A particle in a polyiamond of 31 triangles

·· ▼A ▲B ▼C ▲D ▼E ▲F ▼G ▲H
·· ▲I ▼J ▲K ▼L ▲M ▼N ▲O ··
▲P ▼Q ▲R ▼S ▲T ▼U ▲V ▼W ··
▼X ▲Y ▼Z ▲a ▼b ▲c ▼d ·· ··
·· ▼e ·· ·· ·· ·· ·· ·· ··

These equilateral triangles of side 1 are joined along their common edges. Bound the lowest eigenvalue λ₁ of the continuum −∇² with hard walls. How much must be known about the higher levels?

Bounds are rounded outwards (lower ones down, upper ones up), and the tabulated levels μ are rounded down and Ritz values up. Gaps come from the printed bounds.

The area is 31√3/4, so Faber–Krahn gives λ₁ ≥ 1.353. Along the three lattice directions, chord lengths ℓ are at most (5, 4, 4) in D, K, L and S; (4, 4, 4) in B, C, J, M, T, U and b; (5, 4, 3) in E, R and Z. Each chord costs at least π²/ℓ², |∇ψ|² is 2/3 of the three squared derivatives' sum, and no triangle, listed or not, has a smaller Σ1/ℓ² than the first, so λ₁ ≥ (2π²/3)(1/25 + 1/16 + 1/16) ≥ 1.085.

Crouzeix–Raviart functions are linear on each triangle and match only at edge midpoints. Their lowest level μ obeys μu = 16u − 4s, where s sums u over the other edges of an edge's two triangles. By Collatz–Wielandt, the largest s/u for any positive u on the 38 inner edges bounds μ from below:

edge | u | s | s/u ≤
AB | 22 | 30 + 48 = 78 | 3.546
BC | 30 | 22 + 48 + 38 = 108 | 3.600
BJ | 48 | 22 + 30 + 45 + 77 = 174 | 3.625
CD | 38 | 30 + 38 + 70 = 138 | 3.632
DE | 38 | 38 + 70 + 29 = 137 | 3.606
DL | 70 | 38 + 38 + 91 + 87 = 254 | 3.629
EF | 29 | 38 + 22 + 44 = 104 | 3.587
FG | 22 | 29 + 44 + 7 = 80 | 3.637
FN | 44 | 29 + 22 + 70 + 37 = 158 | 3.591
GH | 7 | 22 | 3.143
IJ | 45 | 48 + 38 + 77 = 163 | 3.623
IQ | 38 | 45 + 31 + 60 = 136 | 3.579
JK | 77 | 48 + 45 + 91 + 96 = 280 | 3.637
KL | 91 | 70 + 77 + 96 + 87 = 330 | 3.627
KS | 96 | 77 + 91 + 86 + 94 = 348 | 3.625
LM | 87 | 70 + 91 + 70 + 85 = 316 | 3.633
MN | 70 | 44 + 87 + 85 + 37 = 253 | 3.615
MU | 85 | 87 + 70 + 87 + 65 = 309 | 3.636
NO | 37 | 44 + 70 + 19 = 133 | 3.595
OW | 19 | 37 + 32 = 69 | 3.632
PQ | 31 | 38 + 14 + 60 = 112 | 3.613
PX | 14 | 31 + 19 = 50 | 3.572
QR | 60 | 38 + 31 + 86 + 61 = 216 | 3.600
RS | 86 | 96 + 60 + 61 + 94 = 311 | 3.617
RZ | 61 | 60 + 86 + 37 + 38 = 221 | 3.623
ST | 94 | 96 + 86 + 87 + 71 = 340 | 3.618
TU | 87 | 85 + 94 + 71 + 65 = 315 | 3.621
Tb | 71 | 94 + 87 + 40 + 36 = 257 | 3.620
UV | 65 | 85 + 87 + 32 + 32 = 236 | 3.631
VW | 32 | 19 + 65 + 32 = 116 | 3.625
Vd | 32 | 65 + 32 + 19 = 116 | 3.625
XY | 19 | 14 + 37 + 16 = 67 | 3.527
YZ | 37 | 61 + 19 + 16 + 38 = 134 | 3.622
Ye | 16 | 19 + 37 = 56 | 3.500
Za | 38 | 61 + 37 + 40 = 138 | 3.632
ab | 40 | 71 + 38 + 36 = 145 | 3.625
bc | 36 | 71 + 40 + 19 = 130 | 3.612
cd | 19 | 32 + 36 = 68 | 3.579

So μ ≥ 16 − 4×40/11 = 16/11, from FG and JK. Liu's bound 1/λ₁ ≤ 1/μ + (0.1893h)² allows for what such functions miss on triangles of side h. With h = 1 it gives λ₁ ≥ 1.382. From above, take a continuous piecewise linear ψ with these values on the lattice with h = 1/2, where dots lie on the wall:

     ·   ·   ·   ·   ·   ·   ·   ·   ·
       ·   2   5   6   6   5   2   0   ·
         ·   7  11  12  11   7   ·   ·   ·
       ·   7  13  16  16  12   6   ·
     ·   7  13  17  18  15  10   4   ·
   ·   5  11  15  17  16  12   6   ·
 ·   3   7  11  13  13  11   6   ·
   ·   3   5   7   7   6   4   ·
     ·   2   ·   ·   ·   ·   ·
       ·   ·
         ·

With Σψ² = 4654 and Σψψ′ = 12573 over neighbouring pairs, λ₁ ≤ 32(13962 − 12573)/(13962 + 12573) ≤ 1.676. On finer meshes, the same two methods give:

h | edges | μ | lower | upper | gap/upper | time
1/2 | 169 | 1.573 | 1.551 | 1.665 | 6.8% | 10 ms
1/4 | 710 | 1.594 | 1.588 | 1.623 | 2.2% | 40 ms
1/8 | 2908 | 1.601 | 1.599 | 1.611 | 0.74% | 90 ms
1/16 | 11768 | 1.6036 | 1.6032 | 1.6070 | 0.24% | 1.1 s (also bounding λ₂ to λ₅)

The finest mesh also proves λ₂ ≥ ρ = 3.6. For a normalized trial state u of energy Λ < ρ and a field σ with div σ = −Λu, let η² = ∫|σ − ∇u|². Lehmann–Goerisch gives 1/λ₁ ≤ 1/Λ + ρη²/(Λ²(ρ − Λ)).

degree | triangles | η² | lower | upper Λ | gap/upper | time
2 | 124 | 0.00553 | 1.5992 | 1.6092 | 0.62% | 20 ms
4 | 124 | 0.0012 | 1.6037 | 1.6059 | 0.14% | 30 ms
2 | 192, graded | 0.00099 | 1.6042 | 1.60602 | 0.11% | 20 ms
4 | 260, graded | 5.9×10⁻⁶ | 1.605094 | 1.605105 | 0.00069% | 30 ms

Keep degree 4 without grading, whose lowest Ritz values are 1.6059, 3.613, 4.364 and 6.032. With n states, ρ must bound level n + 1 and exceed the n-th of these.

n | source of ρ | ρ | λ₁ ≥ | gap/1.6059
1 | two equal discs (Krahn–Szegő) | 2.70 | 1.6029 | 0.19%
1 | h = 1/2 | 3.37 | 1.6035 | 0.15%
1 | h = 1/4 | 3.54 | 1.6036 | 0.14%
1 | h = 1/16 | 3.60 | 1.6037 | 0.14%
2 | h = 1/16 | 4.35 | 1.6039 | 0.12%
4 | h = 1/16 | 7.71 | 1.6043 | 0.10%